Choosing N-representability conditions beyond P, Q and G: 6 electrons in 7 orbitals of the molecule B=C=CN with its B–C2 bond stretched to 1.60 Å

The molecule C₂H₄BN (SMILES B=C=CN, with its heavy atoms numbered from the left), with its B–C2 bond stretched from 1.35 to 1.60 Å. Bond lengths in Å: B–H5 1.15. We keep 6 electrons in 7 delocalized RHF/cc-pVDZ orbitals, named by their main parts, and freeze the other 22. Filled in the mean field: 1 = σ(B–H5) + σ(B–C2), 2 = σ(B–H5) − σ(B–C2), 3 = π(B–C2). Empty: 4 = p(B), 5 = π*(B–C2), 6 = σ*(B–C2) + σ*(B–H5), 7 = σ*(B–C2) − σ*(B–H5).

H = Σ h_pq E_pq + ½ Σ (pq|rs)(E_pq E_rs − δ_qr E_ps), where E_pq = a_p†a_q + b_p†b_q, and a and b annihilate up and down electrons. Our bounds are for this finite model, defined by these rounded integrals, with h_pq = h_qp, (pq|rs) = (qp|rs) = (rs|pq) and all others zero. Repulsion integrals under 10 were replaced by their mean field. All energies are in millihartree.
h11 = −2663, h22 = −2476, h33 = −2038, h44 = −2035, h55 = −1957, h66 = −1881, h77 = −1596, h12 = 132, h16 = −56, h17 = 48, h26 = −135, h27 = 70, h35 = −26, h67 = −159
(11|11) = 480, (11|22) = 437, (11|33) = 390, (11|44) = 411, (11|55) = 414, (11|66) = 440, (11|77) = 478, (22|22) = 510, (22|33) = 328, (22|44) = 397, (22|55) = 373, (22|66) = 455, (22|77) = 494, (33|33) = 391, (33|44) = 331, (33|55) = 396, (33|66) = 352, (33|77) = 371, (44|44) = 454, (44|55) = 375, (44|66) = 406, (44|77) = 432, (55|55) = 433, (55|66) = 394, (55|77) = 419, (66|66) = 455, (66|77) = 480, (77|77) = 545
(12|12) = 144, (13|13) = 53, (14|14) = 47, (15|15) = 35, (16|16) = 75, (17|17) = 53, (23|23) = 19, (24|24) = 19, (25|25) = 21, (26|26) = 81, (27|27) = 86, (34|34) = 10, (35|35) = 119, (36|36) = 24, (37|37) = 12, (45|45) = 15, (46|46) = 53, (47|47) = 17, (56|56) = 45, (57|57) = 20, (67|67) = 136
(11|12) = −60, (11|26) = 40, (11|27) = −24, (11|67) = 57, (22|12) = 60, (22|16) = −10, (22|26) = −32, (22|35) = 42, (22|67) = −55, (33|12) = −76, (33|17) = −24, (33|26) = 56, (33|35) = −47, (33|67) = 76, (44|16) = 60, (44|26) = 23, (44|27) = −65, (44|35) = 55, (55|12) = −45, (55|17) = −26, (55|26) = 52, (55|27) = −25, (55|35) = −21, (55|67) = 58, (66|35) = 28, (77|27) = −29, (77|35) = 31
(12|16) = 24, (12|17) = 21, (12|26) = −76, (12|35) = 69, (12|67) = −129, (13|15) = 11, (13|23) = −19, (13|25) = 23, (13|56) = 44, (13|57) = 16, (14|24) = 16, (14|46) = 45, (15|23) = 13, (15|36) = 28, (15|56) = 19, (15|57) = −11, (16|17) = 25, (16|27) = −69, (16|35) = 66, (16|67) = −13, (17|26) = −47, (17|35) = 39, (17|67) = −32, (23|57) = −17, (24|46) = 16, (24|47) = −11, (25|37) = −11, (25|56) = 21, (26|27) = −26, (26|35) = −36, (26|67) = 85, (27|35) = −51, (27|67) = −10, (35|67) = −63, (36|56) = 15, (56|57) = 10

How cheaply can we bound the energy E of the lowest singlet to within 4? The variational 2-RDM (two-electron reduced density matrix) lower bound, or bootstrap, is a semidefinite program. Its unknowns are the one- and two-body moments (expectation values), and it minimizes ⟨H⟩ under conditions that the true state meets. The moments that it finds, the minimizer, need not be those of any state. They can be taken real, and averaged over spin rotations and the changes of orbitals' signs that leave H unchanged. We start with the sum rules ⟨N⟩ = 6, ⟨E_pq N⟩ = 6⟨E_pq⟩ and ⟨S²⟩ = 0, and with ⟨O†O⟩ ≥ 0 for every O that removes two electrons (the P condition), adds two (Q) or moves one (G). At each step we try further conditions, going on to larger ones, up to a limit, if none gains much. We shortlist them by their results, and from that list keep the cheapest that meets the target, or else the cheapest that gains at least two thirds as much as the best.

For orbital 1, say, α1 = a1†a1, β1 = b1†b1, α1′ = 1 − α1, n1 = E11, m1 = 2 − n1, S1 is its spin, and z1, s1 and d1 project on zero, single and double occupation. A configuration lists the number of electrons in each orbital. The upper bound comes from a truncated configuration-interaction (CI) trial state, here CISD (up to two electrons moved from 2220000), at −8852.65. Its main configurations, with their weights rounded down, are 2220000 93.9%, 2200200 3.2%, 1210110 0.76%, 1120011 0.37%, 2020020 0.31%, 2110101 0.23%. We build several such states with the help of full CI, which is affordable here, and pick one with a small error. Full CI also guides the search, by showing how much is left to gain. Numbers are computed in floating point unless they are called proved. Proved bounds are rounded outwards. Unproved energies and gains can be off by 1 in their last digit, as we round them so that they add up. Working uses the printed numbers, an expectation value given without working uses the unrounded moments, and a 0 may be a small number rounded.

Step 1. P, Q and G give −8865.35, which leaves a gap of 12.70. We show a few of the moments, rounded, in units of 10⁻⁴. We mostly pick ones that differ a lot from the trial state's, or that a test below depends on.
moment | meaning | trial state | minimizer
m3 | holes in π(B–C2) | 808 | 1108
n4 | electrons in p(B) | 34 | 148
z1 | orbital 1 empty | 39 | 94
m2n6 | holes in orbital 2 times electrons in orbital 6 | 198 | 421
m2n7 | holes in orbital 2 times electrons in orbital 7 | 120 | 213
S1·S3 | spin correlation of orbital 1 and π(B–C2) | −55 | −100
E51E63 | electrons from orbital 1 to π*(B–C2) and from π(B–C2) to orbital 6 | −484 | −1056
Against the trial state, the minimizer changes the terms of H that move no electrons by +18.4. Among the others, it saves most on moving two electrons from orbital 1 and π(B–C2) to π*(B–C2) and orbital 6 (−5.2), then a pair from π(B–C2) to π*(B–C2) (−5.0), then a pair from orbital 1 to p(B) (−3.7).
With K = n4 + n5 + n6 + n7 electrons excited, ⟨K(K − 1)⟩/⟨K⟩ would be 1 for double excitations alone. It is 1.00 in the trial state and 1.77 in the minimizer, whose excitations come in larger bunches.

To find the numbered tests, we scan thousands of simple inequalities at the minimizer, and pick a few that it breaks, favouring short ones with a large estimated gain. For contrast, we sometimes add one that it meets.

(1) An odd number of electrons in orbitals 2, 6 and 7 leaves a net spin. With Y = m2 − n6 − n7 + 1 and T = S2 + S6 + S7, Y + 2Tz is odd, so its square is at least 1, and averaging over rotations gives 3Y² + 4T² ≥ 3.
⟨Y²⟩ = ⟨1 + 3 m2 − n6 − n7 + 2 z2 + 2 d6 + 2 d7 − 2 m2n6 − 2 m2n7 + 2 n6n7⟩ = 10000 + 3(261) − 341 − 159 + 2(99) + 2(89) + 2(30) − 2(421) − 2(213) + 2(104) = 9659
⟨T²⟩ = ⟨¾ s2 + ¾ s6 + ¾ s7 + 2 S2·S6 + 2 S2·S7 + 2 S6·S7⟩ = ¾(64) + ¾(164) + ¾(99) + 2(−5) + 2(−44) + 2(−37) ≈ 73
⟨3Y² + 4T² − 3⟩ = 3(9659) + 4(73) − 30000 = −731, which is impossible. The trial state gives 141. Mixing in 731/872 ≈ 84% of the trial state would repair it, so alone it can close at most that much of the gap.

(2) W = 2 S1·S3 + S1·S6 vanishes unless orbital 1 has an unpaired electron. If only orbital 3 has one too, W ≥ −3/2, and if only 6 has, W ≥ −¾. If both have, W is ¾ in the quartet and −¾ ± ½√3 in the doublets. So, rounding down, W ≥ −(13/8) s1.
⟨(13/8) s1 + 2 S1·S3 + S1·S6⟩ = (13/8)(109) + 2(−100) + (−23) ≈ −46, which is impossible. The trial state gives 78. So alone it can close at most 46/124 ≈ 37% of the gap.

Erdahl's T1 condition is ⟨O†O + OO†⟩ ≥ 0 for any sum O of products of three annihilators. The three-body terms cancel. T2 is like T1, but for products of a creator followed by two annihilators. T2′ extends T2 by letting each of its two squares add its own single annihilators, on any of the same orbitals, to O. Braces limit O to some orbitals. Three sets in braces give the orbitals for each of O's three factors. Doublet or quartet limits O to that spin. We can ask that a few orbitals have a positive reduced density matrix, with only the electron numbers and spins that the other orbitals can complete. Its higher moments are new unknowns, shared with any other condition on those orbitals.
A condition's cost is its number of Lagrange multipliers: one for an equation or inequality, and r(r + 1)/2 for each spin block with r rows, which makes 3724 for P, Q and G. Its least eigenvalue is that of its matrix at the current minimizer, in the moments' units, with a row for each distinct product of operators. Its gain is the rise in the bound when we add it and solve again. A density matrix has a row for each allowed state. Higher moments are chosen to make the least eigenvalue as large as possible, even where kept conditions share them.
To search for good orbitals for a type of condition, we estimate the gains of many choices, solve with up to three of the most promising, and list the best. Other candidates may just take the orbitals of a numbered test. In all we solve with 26 conditions, and list 12. From a long list like this one we also drop some at random, but never the best of all.
condition | cost | least eigenvalue | gain
(1) alone | 1 | – | 0.66
(2) alone | 1 | – | 0.11
(1) for every choice of orbitals | 35 | – | 0.66
doublet T2 on {1,2}†{7}{1,2} | 36 | −24 | 0.33
T2 on {1,2} | 39 | −25 | 0.18
T2′ on {1,2}†{3}{1,2} | 115 | −24 | 0.32
(2) for every choice of orbitals | 210 | – | 0.15
T1 on {1,2,6,7} | 220 | −43 | 1.19
density matrices of {1,2,3}, {1,2,4}, {1,3,6} and {3,5,6} | 420 | −6.4 | 1.30
quartet T2 on {1,2,6,7}†{1,3,5,6}{2,3,5,6} | 820 | −47 | 2.24
T1 on {1,2,4,6,7} | 875 | −43 | 2.16
T1 on {5,6}{2,6,7}{1,2,3,5,7} | 925 | −47 | 1.85
We keep quartet T2 on {1,2,6,7}†{1,3,5,6}{2,3,5,6}, and the gap falls to 10.46.

Step 2.
moment | meaning | trial state | minimizer
d4 | p(B) doubly occupied | 17 | 62
m3 | holes in π(B–C2) | 808 | 1091
m2n6 | holes in orbital 2 times electrons in orbital 6 | 198 | 392
m3n4 | holes in π(B–C2) times electrons in p(B) | 3 | 272
E53² | a pair from π(B–C2) to π*(B–C2) | −3514 | −3930
⟨K(K − 1)⟩/⟨K⟩ is 1.69, against 1.00 in the trial state.

(3) The spin of orbital 7 can couple to p(B) only while that holds one electron, and S4·S7 is −¾ in a singlet and ¼ in a triplet. So S4·S7 ≤ ¼ s4.
⟨¼ s4 − S4·S7⟩ = ¼(20) − 17 = −12, which is impossible. The trial state gives 0.

(4) X = n6 + n7 − m2, the electrons in orbitals 2, 6 and 7 less 2, takes integer values, so X² ≥ X.
⟨X⟩ = ⟨n6 + n7 − m2⟩ = 338 + 154 − 254 = 238
⟨X²⟩ = ⟨m2 + n6 + n7 + 2 z2 + 2 d6 + 2 d7 − 2 m2n6 − 2 m2n7 + 2 n6n7⟩ = 254 + 338 + 154 + 2(92) + 2(83) + 2(27) − 2(392) − 2(204) + 2(100) = 158
⟨½X(X − 1)⟩ = ½(158) − ½(238) = −40, which is impossible. The trial state gives 35. So alone it can close at most 40/75 ≈ 53% of the gap.

A triangle inequality says that the probabilities of an occupation pattern on three spin orbitals and of its opposite have a nonnegative sum.
We solve with 18 conditions, and list 9.
condition | cost | least eigenvalue | gain
(4) alone | 1 | – | 0.07
(4) for every choice of orbitals | 35 | – | 0.07
(3) for every choice of orbitals | 42 | – | 0.06
T1 on {1,2,6,7} | 220 | −32 | 0.48
T2 on {1,2,4} | 423 | −32 | 0.31
doublet T2 on {2,3,5}†{2,7}{1,5,6} | 666 | −47 | 0.55
all triangle inequalities | 728 | −28 | 0.33
T1 on {1,2,4,6,7} | 875 | −33 | 1.30
T2′ on {1,6}†{1,2,6,7}{1,2,6,7} | 898 | −24 | 0.58
We keep T1 on {1,2,4,6,7}, and the gap falls to 9.16.

Step 3.
moment | meaning | trial state | minimizer
d4 | p(B) doubly occupied | 17 | 45
m3 | holes in π(B–C2) | 808 | 1054
m3n4 | holes in π(B–C2) times electrons in p(B) | 3 | 200
S3·S4 | spin correlation of π(B–C2) and p(B) | 0 | −34
E53² | a pair from π(B–C2) to π*(B–C2) | −3514 | −3884
⟨K(K − 1)⟩/⟨K⟩ is 1.56, against 1.00 in the trial state.

(5) The spin of p(B) can't pair fully with orbital 2 and π(B–C2) at once. They have spin j ≤ 1, and its product with a spin ½ is at least −(j + 1)/2. So S4·(S2 + S3) ≥ −s4.
⟨s4 + S2·S4 + S3·S4⟩ = 33 + (−13) + (−34) = −14, which is impossible. The trial state gives 0.

(6) Let T = S1 + S3 + S4, the spin of orbital 1, π(B–C2) and p(B), and X = s3 − s1 − s4. If just 3 is singly occupied, X = 1 and a spin is left over, so T² ≥ ¾. Otherwise X ≤ 0. So T² ≥ ¾X.
⟨T² − ¾X⟩ = ⟨(3/2) s1 + (3/2) s4 + 2 S1·S3 + 2 S1·S4 + 2 S3·S4⟩ = (3/2)(111) + (3/2)(33) + 2(−56) + 2(−2) + 2(−34) = 32, so it holds. The trial state gives 87.

(7) This tests the amplitude for moving an electron from π(B–C2) to π*(B–C2) with the T2 operators u = b4†a3a4, v = b4†a4a5 and w = b2†a2a3, writing (u,v) for ⟨u†v + vu†⟩.
(u,u) = ⟨α3α4β4′ + α3′α4′β4⟩ = ⟨½ n4 − d4 + ⅔ S3·S4⟩ = ½(123) − 45 + ⅔(−34) ≈ −6.2, which is already impossible
(v,v) = ⟨α4β4′α5 + α4′β4α5′⟩ = ⟨½ n4 − d4 + ⅔ S4·S5⟩ = ½(123) − 45 + ⅔(13) ≈ 25.2
(w,w) = ⟨α2β2′α3 + α2′β2α3′⟩ = ⟨½ m2 − z2 + ⅔ S2·S3⟩ = ½(257) − 79 + ⅔(4) ≈ 52
(u,v) = ⟨−a5†a3α4 + a5†a3β4⟩ = ⟨⅙ E53n4 + ⅓ E43E54⟩ = ⅙(−24) + ⅓(−32) ≈ −14.7
(u,w) = ⟨a2†b4†b2a4⟩ = ⟨−⅔ S2·S4⟩ = −⅔(−13) ≈ 8.7
(v,w) = 0
For O = 5u + 2v − w, (O,O) = 25(−6.2) + 4(25.2) + 52 + 20(−14.7) − 10(8.7) − 4(0) ≈ −383, which is impossible. The trial state gives 37.

We solve with 27 conditions, and list 12.
condition | cost | least eigenvalue | gain
density matrix of {2,3,4} | 105 | −0.53 | 0.04
(5) for every choice of orbitals | 105 | – | 0.04
T2 on {2,4}†{2,4}{3,5} | 172 | −13 | 0.07
T1 on {1,3,5,6} | 220 | −6.7 | 0.02
T2 on {3,4,5} | 423 | −19 | 0.07
T2′ on {1,6,7}†{1,6}{3,5} | 673 | −33 | 0.38
T2′ on {1,6}†{1,2,6,7}{1,2,6,7} | 898 | −8.4 | 0.10
T1 on {1,2,3}{2,3,5}{5,6,7} | 900 | −36 | 0.99
density matrix of {2,3,4,5} | 902 | −0.48 | 0.11
density matrices of {1,2,6,7} and {1,3,5,6} | 1804 | −0.99 | 2.27
quartet T2 on {1,2,3,5,6,7}†{1,5,6,7}{2,5,6,7} | 1830 | −29 | 1.46
T1 on {2,3,5,6}{3,5,6,7}{1,2,5,6,7} | 2226 | −42 | 1.88
We keep the density matrices of {1,2,6,7} and {1,3,5,6}, and the gap falls to 6.89.

Step 4.
moment | meaning | trial state | minimizer
d4 | p(B) doubly occupied | 17 | 42
m3 | holes in π(B–C2) | 808 | 1028
m3n4 | holes in π(B–C2) times electrons in p(B) | 3 | 177
S4·S6 | spin correlation of p(B) and orbital 6 | 0 | 15
E53² | a pair from π(B–C2) to π*(B–C2) | −3514 | −3888
Against the trial state, the minimizer changes the terms of H that move no electrons by +14.5. Among the others, it saves most on moving a pair from π(B–C2) to π*(B–C2) (−4.4), then two electrons from orbitals 1 and 2 to orbitals 6 and 7 (−2.6), then two electrons from orbital 1 and π(B–C2) to π*(B–C2) and orbital 6 (−2.5).
⟨K(K − 1)⟩/⟨K⟩ is 1.43, against 1.00 in the trial state.

(8) W = S3·S4 − 2 S4·S6 vanishes unless p(B) has an unpaired electron. If only orbital 3 has one too, W ≥ −¾, and if only 6 has, W ≥ −½. If both have, W is −¼ in the quartet and ¼ ± ½√7 in the doublets. So, rounding down, W ≥ −(9/8) s4.
⟨(9/8) s4 + S3·S4 − 2 S4·S6⟩ = (9/8)(24) + (−28) − 2(15) = −31, which is impossible. The trial state gives 0.

We solve with 19 conditions, and list 9.
condition | cost | least eigenvalue | gain
density matrix of {3,4,6} | 105 | −1.3 | 0.23
(8) for every choice of orbitals | 210 | – | 0.14
T2′ on {3,4}†{3,4}{2,6,7} | 673 | −27 | 0.28
all triangle inequalities | 728 | −6.5 | 0.03
density matrix of {3,4,6,7} | 902 | −0.67 | 0.38
T2 on {3,4,6,7} | 2380 | −25 | 0.26
doublet T2 on {2,3,4}†{2,3,4}{2,5,6,7} | 2415 | −26 | 0.31
T1 on {1,2,3,5,6,7} | 2695 | −32 | 1.35
T2 on {4,5,6,7}†{4,5,6}{1,2,3,6} | 5268 | −16 | 0.35
We keep T1 on {1,2,3,5,6,7}, and the gap falls to 5.54.

Step 5.
moment | meaning | trial state | minimizer
d4 | p(B) doubly occupied | 17 | 46
m3 | holes in π(B–C2) | 808 | 995
m3n4 | holes in π(B–C2) times electrons in p(B) | 3 | 151
S4·S6 | spin correlation of p(B) and orbital 6 | 0 | 17
E53² | a pair from π(B–C2) to π*(B–C2) | −3514 | −3808
⟨K(K − 1)⟩/⟨K⟩ is 1.31, against 1.00 in the trial state.

(9) An odd number of electrons in π(B–C2) leaves a net spin. With Y = m3 − 1 and T = S3 + 2 S4, Y + 2Tz is odd, so 3Y² + 4T² ≥ 3.
⟨Y²⟩ = ⟨1 − m3 + 2 z3⟩ = 10000 − 995 + 2(410) = 9825
⟨T²⟩ = ⟨¾ s3 + 3 s4 + 4 S3·S4⟩ = ¾(174) + 3(14) + 4(−24) = 76.5
⟨3Y² + 4T² − 3⟩ = 3(9825) + 4(76.5) − 30000 = −219, which is impossible. The trial state gives 0.

(10) The spin of orbital 6 can couple to p(B) only while that holds one electron. So S4·S6 ≤ ¼ s4.
⟨¼ s4 − S4·S6⟩ = ¼(14) − 17 = −13.5, which is impossible. The trial state gives 0.

We solve with 16 conditions, and list 12.
condition | cost | least eigenvalue | gain
density matrix of {3,4} | 15 | −2.2 | 0.07
density matrix of {4,6} | 15 | −6.6 | 0.12
(10) for every choice of orbitals | 42 | – | 0.13
(9) for every choice of orbitals | 42 | – | 0.07
T2′ on {4}†{4}{1,2,3,6} | 181 | −18 | 0.17
density matrices of {1,4,6}, {2,4,6}, {3,4,6} and {4,5,6} | 420 | −1.7 | 0.24
doublet T2 on {3,4}†{1,2,6}{3,4,5} | 666 | −20 | 0.20
T2 on {1,3,4,6} | 2380 | −21 | 0.18
all of T1 | 6958 | −18 | 0.67
quartet T2 | 10878 | −18 | 0.81
T2′ on {1,2,3,4,5,6,7}†{3,4,5,6}{1,2,3,4,5,6} | 33292 | −32 | 1.11
T2 on {1,2,3,4,5,6,7}†{1,2,3,4,5}{1,2,3,4,5,6} | 35700 | −22 | 0.97
We keep quartet T2, and the gap falls to 4.73.

Step 6.
moment | meaning | trial state | minimizer
m3 | holes in π(B–C2) | 808 | 967
n5 | electrons in π*(B–C2) | 809 | 945
m3n5 | holes in π(B–C2) times electrons in π*(B–C2) | 1456 | 1717
E53² | a pair from π(B–C2) to π*(B–C2) | −3514 | −3809
E61E53 | electrons from orbital 1 to orbital 6 and from π(B–C2) to π*(B–C2) | −1163 | −1319
⟨K(K − 1)⟩/⟨K⟩ is 1.19, against 1.00 in the trial state.

condition | cost | least eigenvalue | gain
all triangle inequalities | 728 | 1.3 | 0.00
doublet T2 on {1,2,3,5,6,7}†{1,2,3,5,6}{1,2,3,5,6} | 11325 | −5.7 | 0.13
T2 on {1,2,3,5,6,7} | 27531 | −15 | 0.66
T2′ on {1,2,3,5,6,7}†{1,2,3,6,7}{1,2,3,5,6,7} | 28848 | −22 | 1.34
T2′ on {1,2,3,4,5,6,7}†{3,4,5,6}{1,2,3,4,5,6} | 33292 | −18 | 0.42
We keep T2′ on {1,2,3,5,6,7}†{1,2,3,6,7}{1,2,3,5,6,7}, and the gap falls to 3.39.

These six additions cost 45920, and meet the target. Leaving out each addition in turn would lose 0.00, 0.00, 0.03, 0.00, 0.00 and 1.34. So quartet T2, the costliest that the target can spare, could now be dropped, which would save 10878 and leave a gap of 3.39. For comparison, P, Q and G would leave 6.29 with all of T1 at a cost of 6958, or 3.07 with all of T2′ at a cost of 74781.

For the conditions that we kept, the Lagrange multipliers write H as a constant plus terms with nonnegative expectation values (a sum-of-squares certificate, too long to print). Rounding them and the trial state, checking in exact arithmetic and rounding the result outwards proves −8856.04 ≤ E ≤ −8852.64.
Evaluating the certificate in the trial state shows where the remaining gap is, rounded so as to add up: 0.17 in P, 0.33 in Q, 0.77 in G, 0.01 in T1 on {1,2,4,6,7}, 0.09 in the density matrices of {1,2,6,7} and {1,3,5,6} and 2.02 in T2′ on {1,2,3,5,6,7}†{1,2,3,6,7}{1,2,3,5,6,7}. The other conditions have under 0.01 each. Full CI gives −8855.47, so 2.82 of the gap is the trial state's own error.